Closed-form bounds for o-divinylbenzene in the Hubbard model

The molecule is C₁₀H₁₀, with the SMILES C=Cc1ccccc1C=C. Its 10 carbons, numbered in that order, have one π orbital each, and the 10 bonds are 1–2–…–10 and 3–8. The Hamiltonian is H = −t Σ hᵢⱼ + U Σ nᵢ↑nᵢ↓, where hᵢⱼ = Σσ (c†ᵢσ cⱼσ + h.c.) hops along a bond. Here t = 1 and U = 3, so energies are in units of t.

We bracket E₀, the lowest energy of this finite lattice model with 10 π electrons, from the bond graph and its spectrum. Working figures are rounded, while bounds come from interval arithmetic.

Bounds are rounded outwards (lower ones down, upper ones up), and working figures to the nearest. Gaps and percentages come from the printed bounds.

The graph is bipartite, with the five atoms 1, 3, 5, 7 and 9 on one sublattice and five on the other, so by Lieb's theorem the ground state has spin 0. Its adjacency matrix A has no zero eigenvalues, and the eigenvalues are ±x, where y = x² solves y⁵ − 10y⁴ + 33y³ − 45y² + 24y − 4 = 0. So x = 2.2470, 1.4142 (twice), 0.8019 and 0.5550. Dropping the repulsion gives E₀ ≥ −2Σx ≥ −12.865.

Langer and Mattis's bound splits H − 7.5 by spin, into two copies of Tσ + 0.75Σsᵢ(nᵢσ − ½), where Tσ is one spin's hopping and sᵢ = 2nᵢ,−σ − 1 = ±1 is conserved. With s the diagonal matrix of those signs, each is at least −½tr√(A² + 0.5625 − 0.75(As + sA)). Changing sign on one sublattice reverses only the last term, so by concavity it can be dropped:
E₀ ≥ 7.5 − tr√(A² + 0.5625) ≈ 7.5 − 2(2.3689 + 2×1.6008 + 1.0980 + 0.9330) = −7.7030, and the certified bound is E₀ ≥ −7.703.

Counting closed walks avoids the eigenvalues. From tr A² = 20, Jensen's inequality gives E₀ ≥ 7.5 − 10√(2 + 0.5625) ≥ −8.508. The graph has 10 bonds, 12 two-bond paths, 15 three-bond paths, two three-armed stars and one 6-cycle, so tr A⁴ = 2×10 + 4×12 = 68 and tr A⁶ = 2×10 + 12×12 + 6×15 + 12×2 + 12×1 = 290. The Gauss rule with these moments of y = x² has nodes at the roots of 10y² − 55y + 42, 0.9163 and 4.5837, with weights 7.0450 and 2.9550. It can only overestimate √(y + 0.5625), whose fourth derivative is negative, so E₀ ≥ −7.771, which recovers 92% of the 0.805 that Jensen lost.

For upper bounds, let the two spins fill the negative levels of −A with opposite staggered potentials ±Δ. At Δ = 0.9, with ω = √(x² + Δ²), each eigenvalue ±x contributes −x²/ω to the hopping energy and Δ/ω to the total staggered moment.

x | eigenvalues | ω | x²/ω | Δ/ω
2.2470 | 2 | 2.4205 | 2.0859 | 0.3718
1.4142 | 4 | 1.6763 | 1.1931 | 0.5369
0.8019 | 2 | 1.2054 | 0.5335 | 0.7466
0.5550 | 2 | 1.0574 | 0.2913 | 0.8511

The hopping energy is −10.5938, and the moment per atom is m = 0.60866. Each atom's double occupancy is (1 − mᵢ²)/4, and uneven moments only lower the total, so this spin-density wave's repulsion is at most 7.5(1 − m²) ≈ 4.7215, and E₀ ≤ −5.872. A self-consistent unrestricted determinant reaches −5.913, with |n↑ − n↓| = 0.77 (1, 10), 0.62 (2, 9), 0.59 (4, 7), 0.57 (5, 6) and 0.50 (3, 8) on the atoms in brackets.

The free determinant Φ can also be mixed with Σ(nᵢ↑ − ½)(nᵢ↓ − ½)Φ. Φ's bond orders pᵢⱼ = (sign A)ᵢⱼ are 0.903 (1–2), 0.420 (2–3), 0.616 (3–4), 0.557 (3–8), 0.675 (4–5) and 0.648 (5–6) up to symmetry. Before rounding, they have Σp⁴ = 2.409 over all pairs and Σp³ = 3.148 over bonds. By Wick's theorem the new state has norm² v = (10 + 2×2.409)/16 = 0.926, and lies (12.865 + 2×3.148)/(4v) = 5.173 above Φ. This two-state mixture has about −5.365 + 2.5865 − √(2.5865² + 9v), and gives E₀ ≤ −6.654.

A product of singlets puts the six-electron ground state on the hexagon {3, 4, 5, 6, 7, 8} (at most −4.4333) and the two-electron one on 1–2 and 9–10 (1.5 − √6.25 = −1.0000 each). The other two bonds average to zero, so E₀ ≤ −6.433.

With the two-state mixture, −7.703 ≤ E₀ ≤ −6.654, a gap of 16% of that state's binding energy from separate atoms. Redoing the closed-form constructions at other U, with Δ retuned (to 0, the free determinant, for U ≤ 2), gives:

U | E₀ ≥ | ≤ spin-density wave | ≤ two-state mixture | ≤ product of singlets | gap to the best of these
0.5 | −11.691 | −11.614 | −11.658 | −10.806 | 0.28%
1 | −10.664 | −10.364 | −10.537 | −9.724 | 1.2%
2 | −8.988 | −7.864 | −8.502 | −7.881 | 5.7%
4 | −6.699 | −4.627 | −4.916 | −5.325 | 26%
8 | −4.275 | −2.447 | 1.600 | −2.992 | 43%
16 | −2.383 | −1.243 | 14.108 | −1.552 | 54%